Certifying the spin gap of a C₁₁H₁₁ radical with one square in the Pariser–Parr–Pople model

The molecule is C₁₁H₁₁, with the SMILES [CH2]C(=C)C1=CC(=C)C1=CC=C. Its 11 carbons, numbered in that order, have one π orbital each, and the 11 bonds are 1–2–3, 4–5–6–7, 8–9–10–11, 2–4, 4–8 and 6–8. The Hamiltonian is H = −t Σ hᵢⱼ + U Σ nᵢ↑nᵢ↓ + Σ Vᵢⱼ(nᵢ − 1)(nⱼ − 1), where hᵢⱼ = Σσ (c†ᵢσ cⱼσ + h.c.) hops along a bond. Here t = 2.4 eV and U = 8 eV. The geometry is idealized as flat, with bonds of 1.4 Å, regular rings, radial bonds from the rings and 120° angles in the chains; 1–2–4–5, 4–8–9–10 and 8–9–10–11 are trans. The last sum has each pair of atoms once. At r Å apart, Vᵢⱼ is the screened form U/(2√(1 + 0.6117r²)) rounded to 0.01 eV, which at the shortest distances gives 2.70 eV at 1.40 Å, 2.17 eV at 1.98 Å and 1.87 eV at 2.42 Å.

For 11 π electrons in this finite lattice model, E(S) is the lowest energy with total spin S. Which spin lies lowest, and by how much?

Bounds are rounded outwards (lower ones down, upper ones up). Gaps and percentages come from the rounded numbers.

The Hückel levels are ±5.794, ±3.883, ±3.394, ±1.483, ±0.994 and 0 eV, so 11 free electrons leave an open shell, with one in the orbital at 0 eV. That level is spanned by |1⟩ − |3⟩. Atoms 1, 3, 4, 6, 9 and 11 form one sublattice, against five in the other, so Ovchinnikov's rule suggests S = 1/2. The table has the first four of the six possible spins.

S | multiplets | free electrons | E(S) ≤ (Lanczos vector)
1/2 | 104,544 | −31.10 | −19.637
3/2 | 81,675 | −29.11 | −18.446
5/2 | 24,200 | −26.14 | −16.708
7/2 | 2,904 | −19.35 | −12.400

The trial states suggest Δ = E(3/2) − E(1/2) ≈ 1.191 eV, but a positive lower bound on Δ needs a lower bound on E(3/2) above −19.637 eV. We minimize ⟨H⟩ over moments for which ⟨A†B⟩ is a positive semidefinite matrix, and verify the dual solution in interval arithmetic. The sector enters as ⟨A†Z⟩ = 0 for Z = Σnᵢ − 11 and the total Sᶻ − S and S⁺, which annihilate a multiplet's top state. Moments are averaged over particle–hole conjugation. Rung 0 draws A and B from 1, cᵢσ, nᵢ, nᵢ↑nᵢ↓, cᵢ↑cᵢ↓ and the spins Sᵢ, and each later rung adds a family, all together with adjoints, spin-rotated images and i ↔ j.

rung | added | moments | seconds | E(1/2) ≥ | E(3/2) ≥ | Δ ≥ | Δ ≤
0 | – | 462 and 462 | 0.8 | −31.098 | −29.110 | −9.473 | 12.652
1 | nᵢ↓cᵢ↑ on the 11 atoms | 627 and 627 | 1.3 | −21.917 | −20.766 | −1.129 | 3.471
2 | c†ᵢσ cⱼσ′ and cᵢσ cⱼσ′ on the 11 bonds | 1533 and 1533 | 10 | −21.065 | −19.882 | −0.245 | 2.619
3 | Sᶻᵢcⱼ↑ + S⁻ᵢcⱼ↓ on the 11 bonds | 2089 and 2089 | 19 | −20.279 | −19.169 | 0.468 | 1.833
4 | nᵢcⱼ↑ on the 11 bonds | 2978 and 2978 | 49 | −20.135 | −19.062 | 0.575 | 1.689
5 | c†ⱼ↓cᵢ↑cᵢ↓ on the 11 bonds | 4185 and 4185 | 109 | −20.037 | −18.976 | 0.661 | 1.591

Rung 3 is the first to prove Δ > 0, and the last bracket is 78% as wide as the expected gap. For the other spins, rung 1 without the condition on S⁺ gives E(S) ≥ −18.385 eV for all S ≥ 5/2. So the ground state is a doublet, as the sublattice count suggested, and these bounds put every other spin at least 0.661 eV higher. The differences of each rung's two lower bounds, 1.151, 1.183, 1.110, 1.073 and 1.061 eV from rung 1 on, are only estimates. At rung 3, a rotation-invariant mixture with only ⟨S²⟩ ≥ 15/4 has 997 moments and gives E(3/2) ≥ −20.339 eV, a loss of 1.170 eV. Keeping Sᶻ = 3/2 but dropping the condition on S⁺ gives −19.170 eV, a loss of 0.001 eV.

Some uncertified moments at rung 5, beside the trial states', are:

moment | S = 1/2, optimum | S = 1/2, trial | S = 3/2, optimum | S = 3/2, trial
⟨Sᶻ₁⟩ | 0.246 | 0.295 | 0.325 | 0.326
⟨Sᶻ₂⟩ | −0.053 | −0.076 | −0.065 | −0.081
⟨Sᶻ₃⟩ | 0.247 | 0.294 | 0.325 | 0.327
⟨Sᶻ₄⟩ | 0.030 | 0.035 | 0.122 | 0.128
⟨Sᶻ₅⟩ | −0.004 | −0.039 | 0.236 | 0.278
⟨Sᶻ₆⟩ | 0.009 | 0.016 | 0.016 | −0.003
⟨Sᶻ₇⟩ | −0.005 | −0.032 | 0.151 | 0.126
⟨Sᶻ₈⟩ | −0.002 | −0.013 | 0.083 | 0.075
⟨h₁₂⟩ | 1.150 | 1.175 | 1.090 | 1.122
⟨h₂₃⟩ | 1.150 | 1.176 | 1.089 | 1.120
⟨h₂₄⟩ | 0.799 | 0.710 | 0.904 | 0.838
⟨h₄₅⟩ | 1.197 | 1.300 | 0.754 | 0.671
⟨h₄₈⟩ | 0.765 | 0.708 | 0.931 | 0.999
⟨h₅₆⟩ | 0.797 | 0.738 | 0.922 | 0.888
⟨h₆₇⟩ | 1.458 | 1.525 | 1.243 | 1.337
⟨h₆₈⟩ | 0.643 | 0.592 | 0.696 | 0.621
electrons per orbital at −1.483 | 1.785 | 1.811 | 1.606 | 1.665
electrons per orbital at −0.994 | 1.697 | 1.755 | 1.226 | 1.163
electrons per orbital at 0.000 | 1.000 | 1.000 | 1.000 | 1.000
electrons per orbital at 0.994 | 0.303 | 0.245 | 0.774 | 0.837
electrons per orbital at 1.483 | 0.215 | 0.189 | 0.394 | 0.335

For the plain Hubbard model on the same graph, in units of t, the first rungs give these lower bounds on Δ.

model | E(1/2) ≤ | E(3/2) ≤ | difference | rung 1 | rung 2 | rung 3
Hubbard, U = 1t | −10.570 | −9.912 | 0.658 | 0.417 | 0.436 | 0.549
Hubbard, U = 2t | −8.643 | −8.120 | 0.523 | −0.002 | 0.043 | 0.303
Hubbard, U = 4t | −5.981 | −5.646 | 0.335 | −0.512 | −0.426 | 0.012